Sturmian bounds for H₆⁵⁺ as a piece of the simple cubic lattice

Nuclei 1–6, each of charge 1, are fixed at (0,0,0), (0,1,0), (0,2,0), (0,2,1), (1,2,1) and (2,2,1), in units of 1.5. An electron in ℝ³, at distances r₁, …, r₆ from them, has H = −½Δ − 1/r₁ − … − 1/r₆ in atomic units. We enclose its ground energy E.

Bounds are rounded outwards (lower ones down, upper ones up), and the ratios Mv/v up for E's lower bound and down for its upper one. Gaps and percentages of −E come from the printed bounds.

The point group C₂ makes the sites within {1,6}, {2,5} and {3,4} equivalent. The table gives the distances Rᵢⱼ, the potential of the other charges Zⱼ, and ⟨H⟩ (rounded up) in each nucleus's own 1s orbital. Distances, overlaps and matrices are shown rounded, but used unrounded.
site | to 1 | to 2 | to 3 | to 4 | to 5 | to 6 | Σ Zⱼ/Rᵢⱼ | 1s energy
1 | 0 | 1.5 | 3 | 3.35 | 3.67 | 4.5 | 1.79 | −2.20
2 | 1.5 | 0 | 1.5 | 2.12 | 2.60 | 3.67 | 2.46 | −2.76
3 | 3 | 1.5 | 0 | 1.5 | 2.12 | 3.35 | 2.44 | −2.74
Site 2 gives E ≤ −2.76, and merging all 6 units of charge gives E ≥ −18.

In the inner product of −½Δ + k²/2, k/rᵢ = Σₙ Pᵢₙ/n, where Pᵢₙ projects on the n² Sturmians of shell n about site i (hydrogen orbitals, all with exponent k). So H ≥ −k²/2 exactly when K = Σ ZᵢPᵢₙ/n is at most k (Birman–Schwinger). Past shell N, replacing 1/n by 1/(N+1) raises K and gives a lower bound on E, while replacing it by 0 gives an upper bound. As Σₙ Pᵢₙ = 1, either leaves a finite matrix.

For N = 1, K ≤ 3 + ½Σ ZᵢPᵢ₁, and that sum's nonzero eigenvalues are those of Mᵢⱼ = S(Rᵢⱼ)Zⱼ, with the overlap S(R) = (1+kR)e^(−kR). For a positive v, the top one lies between the least and greatest (Mv)ᵢ/vᵢ (Collatz–Wielandt). At k = 3.6, S(1.5) = 0.029, S(2.12) = 0.0042, S(2.60) = 0.00090 and the rest are under 0.0005. Here are M, with its columns summed over equivalent sites, and a v:
M | 1,6 | 2,5 | 3,4 | v | Mv/v
1 | 1.000 | 0.029 | <0.001 | 1 | 1.030
2 | 0.029 | 1.001 | 0.033 | 1 | 1.063
3 | <0.001 | 0.033 | 1.029 | 1 | 1.063
So K ≤ 3 + 1.063/2 ≤ 3.6, and E ≥ −6.48.
For the upper bound, K ≥ Σ ZᵢPᵢ₁. At k = 1.65, S(1.5) = 0.292, S(2.12) = 0.136, S(2.60) = 0.073, S(3) = 0.042, S(3.35) = 0.026, S(3.67) = 0.016 and S(4.5) = 0.0050. Here are M, with its columns summed over equivalent sites, and a v:
M | 1,6 | 2,5 | 3,4 | v | Mv/v
1 | 1.005 | 0.309 | 0.068 | 1 | 1.758
2 | 0.309 | 1.073 | 0.428 | 2 | 1.655
3 | 0.068 | 0.428 | 1.292 | 2 | 1.754
So K reaches 1.655 ≥ 1.65, and E ≤ −1.36125.

More shells, with k tuned, give these bounds in interval arithmetic. Only functions invariant under C₂ are needed, as the ground state is positive.
N | functions | tail 6/(N+1) | lower | upper | gap/(−E) | time
1 | 3 | 3 | −6.24 | −1.41 | 150% | 50 ms
2 | 15 | 2 | −3.99 | −2.10 | 59% | 30 ms
3 | 42 | 3/2 | −3.46 | −2.63 | 26% | 40 ms
4 | 90 | 6/5 | −3.31 | −2.94 | 11% | 50 ms
6 | 273 | 6/7 | −3.242 | −3.181 | 1.9% | 0.2 s
8 | 612 | 2/3 | −3.232 | −3.210 | 0.68% | 0.7 s
12 | 1950 | 6/13 | −3.2266 | −3.2204 | 0.19% | 8.6 s
From N = 8 to 12 the gap falls like N^−3.1. The upper bound passes site 2's −2.76 by N = 4. An uncertified Ritz calculation in 294 Gaussians gives −3.2243.

A cut only misprices the weight beyond it. Here, uncertified, are the N = 12 trial state's weights ⟨Pᵢₙ⟩ in percent, the Gaussians' ⟨1/rᵢ⟩ = −∂E/∂Zᵢ, and the same derivative of the N = 2 lower bound.
site | n=1 | 2 | 3 | 4 | 5 | 6 | 7 | n>7 | ⟨1/rᵢ⟩ | at N=2
1 | 1.2 | 5.1 | 15.1 | 25.8 | 26.6 | 15.8 | 4.6 | 5.8 | 0.384 | 0.822
2 | 18.0 | 26.3 | 29.8 | 17.5 | 4.7 | 1.5 | 0.7 | 1.5 | 0.739 | 1.12
3 | 26.4 | 36.6 | 25.5 | 7.3 | 2.2 | 0.8 | 0.3 | 0.9 | 0.880 | 1.31
So ⟨−½Δ⟩ ≈ −3.224 + 2×0.384 + 2×0.739 + 2×0.880 ≈ 0.78. Cutting only some sites from 8 shells to 2 drops the lower bound from −3.232 to −3.639 for {1,6} (13% of −E), −3.343 for {2,5} (3.4%) and −3.295 for {3,4} (2.0%).

Multiplying every length by t, at N = 8, with the nuclear repulsion U ≥ 6.690/t:
t | E | gap/(−E) | E + U at least
0.25 | [−8.2125, −8.2052] | 0.089% | 18.5
0.5 | [−5.324, −5.312] | 0.23% | 8.05
0.75 | [−4.000, −3.984] | 0.40% | 4.92
1 | [−3.232, −3.210] | 0.69% | 3.45
1.25 | [−2.728, −2.699] | 1.1% | 2.62
1.5 | [−2.372, −2.334] | 1.6% | 2.08
2 | [−1.906, −1.838] | 3.7% | 1.43
E rises with t (Lieb–Simon), so each row's lower bound holds out to the next, starting from −18 at t = 0. That keeps E + U above hydrogen's −0.5 for all t ≤ 2.